Stark shift of 5-aminopyrimidine at 1 kV/cm

Treat 5-aminopyrimidine (SMILES Nc1cncnc1) as a rigid rotor with principal axes a, b and c, ignoring nuclear spin and any torsion or inversion (whose tunnelling can average away a component of a real dipole). Its calculated dipole (B3LYP/def2-SVPD) is 3.99 D along the a axis and 0.78 D along the c axis. With no angular momentum about the field, a state is a function of the field's direction n = (x, y, z) in the frame (a, b, c). In GHz, with its rounded rotational constants, a coupling of 0.5034 per D·kV/cm and L = −i n×∇ on the unit sphere,

H = 5.99 L_x² + 2.72 L_y² + 1.87 L_z² − 2.01x − 0.39z.

Bound its lowest eigenvalue E, and how well 1 kV/cm orients the dipole. All claims are about this model, not about experiment.

Bounds, including derived ones and any figure marked "at least", are rounded outwards (lower ones down, upper ones up), and the field term's minimum is rounded down. Gaps and percentages come from the printed bounds.

The field term alone gives E ≥ −2.04749. To use the kinetic energy, take Barta's bound E ≥ min Hψ/ψ with ψ = exp(k·n). The linear part of this local energy is (4.59k_x − 2.01)x + (8.71k_z − 0.39)z, when k_y = 0, and the rest is −5.99(n×k)_x² − 2.72(n×k)_y² − 1.87(n×k)_z². Cancelling the linear part, with k ≈ (0.438, 0, 0.0448), proves E ≥ −0.528. The better choice k = (0.374, 0, 0.041) has

Hψ/ψ ≈ −0.2933x − 0.0329z − 0.0046x² + 0.0834xz − 0.2716y² − 0.3805z².

Add 0.386(x² + y² + z² − 1), which is zero, and complete the squares:

0.3814(x + 0.1093z − 0.3845)² + 0.1144y² + 0.0009765(z − 0.4167)² − 0.4426.

Done in exact fractions, this gives E ≥ −0.443.

From above, k = (0.42, 0, 0.044) has |⟨n⟩| = coth 2|k| − 1/(2|k|) = 0.2689928, with |k| = 0.4222985, and energy (0.2689928/0.4222985)(2.295·0.42² + 4.355·0.044² − 2.01·0.42 − 0.39·0.044). Hence E ≤ −0.28542.

For a convergent ladder, keep the spherical harmonics up to J, and within the rest replace the field term by its minimum, about −2.04749. That lowers H and leaves only shell J + 1 coupled; higher shells lie above 1.87(J + 2)(J + 3) − 2.04749. At J = 0 the coupled levels solve E = −2.01²/[3(2.543 − E)] − 0.39²/[3(6.663 − E)], the rest of shell 1 lies at 5.813, and the bound is the least of all these.

J | lower | Ritz (upper) | gap/|E| | time
0 | −0.46 | 0 | 161% | 5 ms
1 | −0.2872 | −0.2820 | 1.8% | 6 ms
2 | −0.286390 | −0.286376 | 0.0049% | 6 ms
3 | −0.28638859 | −0.28638857 | 7.0×10⁻⁶% | 6 ms

So the exponentials miss E by 55% from below and 0.34% from above, and the ladder passes them at J = 1 and J = 2. Second-order perturbation theory, −(2.01²/4.59 + 0.39²/8.71)/3 = −0.2992, is too low by at least 0.012. Harmonic libration about the field, with quanta 2.876 and 3.337, gives half their sum less 2.04749, or 1.059, too high by at least 1.3. Taken alone, the dipole along a gives [−0.28094, −0.28093] and the dipole along c gives [−0.0058182, −0.0058181]; their sum is too low by at least 0.00035.

E is concave in the field, and its slope against the relative field is −√(2.01² + 0.39²)⟨cos⟩, for the angle between dipole and field. At 0.99 and 1.01 kV/cm it is at least −0.280918 and −0.291907, against at most −0.286388 midway. So (−0.280918 + 0.286388)/0.01 ≤ √(2.01² + 0.39²)⟨cos⟩ ≤ (−0.286388 + 0.291907)/0.01, and for 5-aminopyrimidine ⟨cos⟩ lies in [0.2671, 0.2696]. The last Ritz state has ⟨n⟩ = (0.268, 0, 0.028), uncertified, for a dipole along (0.982, 0, 0.19). The next eigenvalue of this H, 4.59 above E without a field, lies in [4.749324, 4.749326] by the last row's matrices, which is 5.03571 to 5.03572 above it.

Gaps and ratios use the printed bounds unless stated. Intermediate decimals and uncertified values are each rounded from full precision. The comparisons with E use the table's best bounds, which are tighter than the worked exponentials'.